Ground-state energy of a 3:1 mixture of point ions with Z = 1 and 13 in 2 dimensions

Classical point ions of the species P and Q, with charges Z = 1 and 13, fill a plane in the proportions 3:1. The pair energy is Z_i Z_j/r. A rigid background of charge density −1 neutralizes them, so a formula unit takes the area 16. Bound E₀, the infimum of the energy per formula unit P₃Q over all periodic arrangements, with any cell.

Bounds are rounded outwards (lower ones down, upper ones up). Gaps and other differences come from the printed bounds.

Write 1/r = ∫ exp(−τr²) dτ/√(πτ). Each Gaussian is nonnegative and so is its transform, so it contributes at least the larger of 0 and ½[16π/τ − 172], from the mean density and ΣZ² = 172, before the background removes the first term. They cross at τ = (4/43)π. Integrating gives Onsager's smearing bound, E₀ ≥ −2 × 172 × √(4/43) ≥ −104.92.

Neutral crystals can coexist as thick slabs, and their energies add. The table gives Ewald energies per particle. It has the pure crystals and the best compounds tried (overall or for this composition), whose free parameters are tuned within a range.
formula | structure type | if unmixed | change | value, at most
P | triangular | – | – | −1.96051
Q | triangular | – | – | −91.89362
PQ | checkerboard | −46.92707 | −0.18 | −47.10807
P₂Q | centred honeycomb | −31.93821 | −0.25 | −32.18866
P₂Q | double rows (b/a = 2) | −31.93821 | −0.25 | −32.18583
P₃Q | centred kagome | −24.44379 | −0.063 | −24.50644
P₄Q | squares in squares | −19.94713 | −0.25 | −20.19258
P₆Q | triangles in triangles | −14.80810 | −0.25 | −15.06208
The lowest combination with the right composition is (3/4) P₂Q + (1/4) P₆Q, with E ≤ −98.783. Here P₂Q is p6mm with a = 4.162, Q at (0, 0), P at (1/3, 2/3). Here P₆Q is p6mm with a = 4.684, Q at (0, 0), P at (0.422, 0.844).

More generally, replace each pair energy by a smooth h_ij(r) that is no larger. If the matrix of Fourier transforms ĥ_ij(k) is positive semidefinite, the sum of h over all pairs and self-pairs is a sum of squares over k, so keeping k = 0 alone gives E₀ ≥ [Σ n_i n_j ∫(h_ij − v_ij)/16 − Σ n_i h_ii(0)]/2, where n = 3, 1 and v_ij is the true pair energy. A semidefinite program takes h_ij as a Gaussian-smoothed pair energy plus a polynomial in r² times a Gaussian, and interval arithmetic verifies it. Its dual is the relaxed optimum, a set of neighbour shells (uncertified, and counted only above 0.02 neighbours) that no crystal need have. The table has the nearest shell of each kind of pair. Gaps are relative to the size of the upper bound.
method | P around P | Q around P | Q around Q | lower bound | gap | seconds (per Gaussian width)
Gaussians | – | – | – | −104.92 | 6.2% | –
degree 3 | 1.09 at 1.26 | 3.57 at 2.55 | – | −99.045 | 0.27% | 0.7
degree 7 | 1.3 at 1.29 | 2.99 at 2.49 | 3.75 at 4.05 | −98.916 | 0.13% | 0.97
degree 15 | 1.46 at 1.33 | 2.83 at 2.47 | 2.75 at 3.98 | −98.891 | 0.11% | 2.7
degree 25 | 1.46 at 1.33 | 2.83 at 2.47 | 2.69 at 3.97 | −98.889 | 0.11% | 4.6
So −98.889 ≤ E₀ ≤ −98.783. For comparison, P₂Q has 3 P around P at 2.40, 3 Q around P at 2.40 and 6 Q around Q at 4.16; P₆Q has 2 P around P at 1.25, 2 Q around P at 2.43 and 6 Q around Q at 4.68.

Do the species mix? For one species with Z = 1 at density 1, the same method proves an energy ε of at least −1.9605158 per particle. By scaling, a fully separated state, whatever its crystals, has E ≥ Σ n Z^(3/2) ε ≥ −97.776, and the pure crystals above give E ≤ −97.775. The combination above is lower, so mixing saves between 1.007 and 1.114 per formula unit.